Order of two Bloch levels at Γ in a rhombohedral lattice with space group R3̄c

A particle in the infinite continuum has H = −∇² + V, with

V = 0.3 C₁ + 0.3 C₂
C₁ = cos(x − 2z) + cos(y + 2z) + cos(x − y + 2z)
C₂ = [sin(2x − y) − sin(x − 2y) − sin(x + y)] sin 3z

The coordinates are the phases bᵢ·r of the conventional cell's reciprocal basis, so ∇² = ∂x² + ∂x∂y + ∂y² + 0.1∂z², with energies in units of ħ²b₁²/2m. Reciprocal vectors G = (h, j, l) have integer entries with j + l − h divisible by 3, and |G|² = h² + hj + j² + 0.1l².

At Bloch vector k = (0, 0, 0), sector A is even under (x, y, z) → (−x, −x + y, −z + π), and odd under (−x + y, y, z + π). Sector B is odd under (−x + y, y, z + π) and (−x, −x + y, −z + π). Bound their lowest levels, E_A and E_B, and Δ = E_B − E_A.

Bounds are rounded outwards (lower ones down, upper ones up). Percentages, and bounds on Δ for this V, come from the printed numbers.

Term by term V ≥ −(0.3×3 + 0.3×3) = −1.8, and subdividing the cell proves V ≥ v = −0.901.

Sector A has symmetrized waves of kinetic energy 0.9, 1.1, 3, …, of which nine are needed.

function | kinetic energy t | mean square
f₁ = sin 3z | 0.9 | 1/2
f₂ = sin(x + z) − sin(y − z) − sin(x − y − z) | 1.1 | 3/2
f₃ = sin(2x − y) − sin(x − 2y) − sin(x + y) | 3 | 3/2
f₄ = sin(x − 5z) − sin(y + 5z) − sin(x − y + 5z) | 3.5 | 3/2
f₅ = [cos(2x − y) + cos(x − 2y) + cos(x + y)] sin 3z | 3.9 | 3/4
f₆ = sin(2x − z) − sin(2y + z) − sin(2x − 2y + z) | 4.1 | 3/2
f₇ = [sin(2x − y) − sin(x − 2y) − sin(x + y)] cos 6z | 6.6 | 3/4
f₈ = sin(3x − 2y + 2z) + sin(3x − y − 2z) − sin(2x − 3y + 2z) − sin(2x + y − 2z) − sin(x − 3y − 2z) − sin(x + 2y + 2z) | 7.4 | 3
f₉ = sin(3x − 2y − 4z) + sin(3x − y + 4z) − sin(2x − 3y − 4z) − sin(2x + y + 4z) − sin(x − 3y + 4z) − sin(x + 2y − 4z) | 8.6 | 3

C₁f₁ = (1/2) f₂ − (1/2) f₄
C₂f₁ = (1/2) f₃ − (1/2) f₇
Vf₁ = 0.15 f₂ + 0.15 f₃ − 0.15 f₄ − 0.15 f₇
C₁f₂ = (3/2) f₁ − f₂ + f₅ + (1/2) f₆
C₂f₂ = (1/4) f₈ − (1/4) f₉
Vf₂ = 0.45 f₁ − 0.3 f₂ + 0.3 f₅ + 0.15 f₆ + 0.075 f₈ − 0.075 f₉

So f₁ has energy θ = 0.9, and squared couplings (after normalization) w₂ = 0.15²×3 = 0.0675, w₃ = 0.15²×3 = 0.0675, w₄ = 0.15²×3 = 0.0675 and w₇ = 0.15²×(3/2) = 0.03375. Orthogonal to f₁ and f₂, H ≥ t + v ≥ 3 − 0.901 = 2.099. So E = 0.532 is a lower bound if the Schur complement of H − E on f₁ and f₂ is nonnegative. Each other function lowers that by at most the product of its couplings over t + v − E, which leaves 1/2 × [[a, b], [b, c]], with
a = 0.368 − 0.0675/1.567 − 0.0675/2.067 − 0.03375/5.167 ≥ 0.2857
c = 0.804 − 0.135/2.467 − 0.0675/2.667 − 0.03375/5.967 − 0.03375/7.167 ≥ 0.7136
b = 0.45
As a > 0 and ac ≥ b², E_A ≥ 0.532. From above, f₁ + u f₂ has energy (0.9 + 0.9 u + 2.4 u²)/(1 + 3 u²), and u = −0.7 gives E_A ≤ 0.586.

Sector B starts at t = 0.9, 1.1, 3.5, …, of which eight are needed.

function | t | mean square
g₁ = cos 3z | 0.9 | 1/2
g₂ = cos(x + z) + cos(y − z) + cos(x − y − z) | 1.1 | 3/2
g₃ = cos(x − 5z) + cos(y + 5z) + cos(x − y + 5z) | 3.5 | 3/2
g₄ = [cos(2x − y) + cos(x − 2y) + cos(x + y)] cos 3z | 3.9 | 3/4
g₅ = cos(2x − z) + cos(2y + z) + cos(2x − 2y + z) | 4.1 | 3/2
g₆ = [sin(2x − y) − sin(x − 2y) − sin(x + y)] sin 6z | 6.6 | 3/4
g₇ = cos(3x − 2y + 2z) − cos(3x − y − 2z) − cos(2x − 3y + 2z) + cos(2x + y − 2z) + cos(x − 3y − 2z) − cos(x + 2y + 2z) | 7.4 | 3
g₈ = cos(3x − 2y − 4z) − cos(3x − y + 4z) − cos(2x − 3y − 4z) + cos(2x + y + 4z) + cos(x − 3y + 4z) − cos(x + 2y − 4z) | 8.6 | 3

C₁g₁ = (1/2) g₂ + (1/2) g₃
C₂g₁ = (1/2) g₆
Vg₁ = 0.15 g₂ + 0.15 g₃ + 0.15 g₆
C₁g₂ = (3/2) g₁ + g₂ + g₄ + (1/2) g₅
C₂g₂ = −(1/4) g₇ + (1/4) g₈
Vg₂ = 0.45 g₁ + 0.3 g₂ + 0.3 g₄ + 0.15 g₅ − 0.075 g₇ + 0.075 g₈

Here θ = 0.9, and w₂ = 0.15²×3 = 0.0675, w₃ = 0.15²×3 = 0.0675 and w₆ = 0.15²×(3/2) = 0.03375. Keeping g₁ and g₂, with E = 0.747 below 3.5 − 0.901:
a = 0.153 − 0.0675/1.852 − 0.03375/4.952 ≥ 0.1097
c = 1.959 − 0.135/2.252 − 0.0675/2.452 − 0.03375/5.752 − 0.03375/6.952 ≥ 1.8608
b = 0.45
As a > 0 and ac ≥ b², E_B ≥ 0.747. From above, g₁ + u g₂ has energy (0.9 + 0.9 u + 4.2 u²)/(1 + 3 u²), and u = −0.25 gives E_B ≤ 0.790.

So far 0.161 ≤ Δ ≤ 0.258, which already puts A lower. Now let P project on a sector's n functions of least kinetic energy, listed above or not. Ritz's upper bound ignores the rest. Schur's lower bound keeps the couplings to them, but lowers V to −0.901 among them. Aronszajn's lowers W = V + 0.901 ≥ 0 to WP(PWP)⁻¹PW, and also bounds the second level, which Temple's inequality needs.

sector | n | Ritz (upper) | Schur | Aronszajn | Temple | (upper − best lower)/splitting | time
A | 1 | 0.90 | 0.10 | 0.17 | no bound | 345% | 5 ms
A | 3 | 0.574 | 0.541 | 0.543 | 0.378 | 15% | 4 ms
A | 7 | 0.5522 | 0.5471 | 0.5473 | 0.4958 | 2.3% | 4 ms
A | 17 | 0.547797 | 0.547768 | 0.547769 | 0.547153 | 0.013% | 5 ms
A | 39 | 0.54777082 | 0.54777050 | 0.54777051 | 0.54775930 | 0.00015% | 8 ms
B | 1 | 0.90 | 0.10 | 0.17 | −2.88 | 345% | 4 ms
B | 3 | 0.769 | 0.756 | 0.756 | 0.703 | 6.1% | 4 ms
B | 7 | 0.7643 | 0.7583 | 0.7584 | 0.7221 | 2.8% | 4 ms
B | 16 | 0.759204 | 0.759182 | 0.759183 | 0.758862 | 0.0099% | 4 ms
B | 37 | 0.75918453 | 0.75918423 | 0.75918423 | 0.75917698 | 0.00014% | 7 ms

Hence 0.21141341 ≤ Δ ≤ 0.21141402, and A is lower. Among all the levels at this k (uncertified), E_A is band 2 and E_B is band 3.

First-order perturbation theory gives Δ = 0, missing the splitting. Second order gives 0.9 − 0.0675/0.2 − 0.0675/2.1 − 0.0675/2.6 − 0.03375/5.7 ≈ 0.4985 for A, which is provably too low, by about 23% of |Δ|. For B it gives 0.9 − 0.0675/0.2 − 0.0675/2.6 − 0.03375/5.7 ≈ 0.5306, which is provably too low, by about 108% of |Δ|.

With λV in place of V, the two unrounded second-order sums predict Δ ≈ 0.03214 λ².

λ | predicted | certified Δ
−1 | 0.0321 | [−0.176, −0.175]
0.25 | 0.00201 | [0.0146, 0.0147]
0.5 | 0.00804 | [0.0682, 0.0683]
1 | 0.0321 | [0.211, 0.212]
2 | 0.129 | [0.509, 0.510]
4 | 0.514 | [1.06, 1.07]